9 repelling beads joined by 12 springs

Classical beads a to i move in a plane. Each of the springs ab, af, bc, bg, bi, cd, de, dh, di, ef, fg, fh has the energy r²/2, and each of the 36 pairs of beads adds 1/r, r being their distance. Springs can cross. Enclose the lowest energy E₀.

Bounds are rounded outwards (lower ones down, upper ones up), the best c down, and energies in other dimensions up. Unless stated otherwise, gaps come from the printed bounds.

For any w > 0, 1/r ≥ m(w) − wr²/2 with m = (3/2)w^(1/3), and equality at w = 1/r³. Giving each pair a weight w leaves Σ m(w) plus a quadratic form in the positions, with the matrix Ω = L − L(w), where L is the springs' graph Laplacian and L(w) that of the weights. So Ω ⪰ 0 proves E₀ ≥ Σ m(w).

Equal weights. The degrees are 2, 4, 2, 4, 2, 4, 2, 2, 2, and det(λ − L) = λ(λ − 2)³(λ − 6)(λ² − 6λ + 6)². Its lowest nonzero root, 1.2679, must cover the eigenvalue 9w of L(w), so w = 0.1408 (rounded down) and E₀ ≥ 28.09.

Paths. There are 12, 18, 6 pairs at graph distances D = 1, 2, 3. Try w = c/D³. By Cauchy–Schwarz a pair's r² is at most D times the sum of r² along a shortest path, so it loads each spring there by c/D², shared equally among such paths. The loads, divided by c, are
ab af bc bg bi cd de dh di ef fg fh: 1 + 3/4 + (3/2)/9 = 1.9167
Loads up to 1 keep Ω ⪰ 0, so c ≈ 0.5217. The unrounded c gives m ≈ 1.2076, 0.6038, 0.4025 and E₀ ≥ 27.77. Testing Ω directly allows c = 0.6242, for 29.48.

Free weights. E is convex in the Gram matrix of the beads, so its minimum in 8 dimensions is easy to find, and its unrounded distances give the best w, here rounded down.
pairs | D | r | w | m | r in 2D
ab af bc bg bi cd de dh di ef fg fh | 1 | 1.316 | 0.438 | 1.1392 | 1.00–1.62
ac ae ah ai ce cg ch eg ei gh gi hi | 2 | 2.292 | 0.083 | 0.6543 | 1.95–2.97
ag ci eh | 2 | 1.412 | 0.354 | 1.0611 | 1.02
bd bf df | 2 | 1.745 | 0.188 | 0.8593 | 1.61
ad be bh cf dg fi | 3 | 2.309 | 0.0811 | 0.6493 | 2.40
Ω has the diagonal 0.357, 1.71, 0.357, 1.71, 0.357, 1.71, 0.357, 0.357, 0.357, and exact elimination finds only the positive pivots 0.357, 0.825, 0.112, 0.03, 0.004, 0.009, 0.001, 0.0009. So E₀ ≥ 31.17. Weights of 14 digits (<0.01 s) give 31.18, and with the best of 150 descents in 2D,
31.18 ≤ E₀ ≤ 32.77.

Relative to the upper bound, the gap is 14% with equal weights, 15% with paths, 10% with the best c and 4.9% with free weights. The relaxed optimum spans 5 dimensions (numerically), with Σx² = 5.78, 5.78, 0.997, 0.997, 0.997 along its principal axes. The trial has Σx² = 8.12, 8.12. Of the gap, from unrounded values, 10.9% is the quadratic form Ω, and the tangents lose 89.1%, led by the rows of ab (51.2%), ag (19.5%) and ac (16.9%). The best energies found in 1D (41.60) and in 3D (31.26) obey the same bound.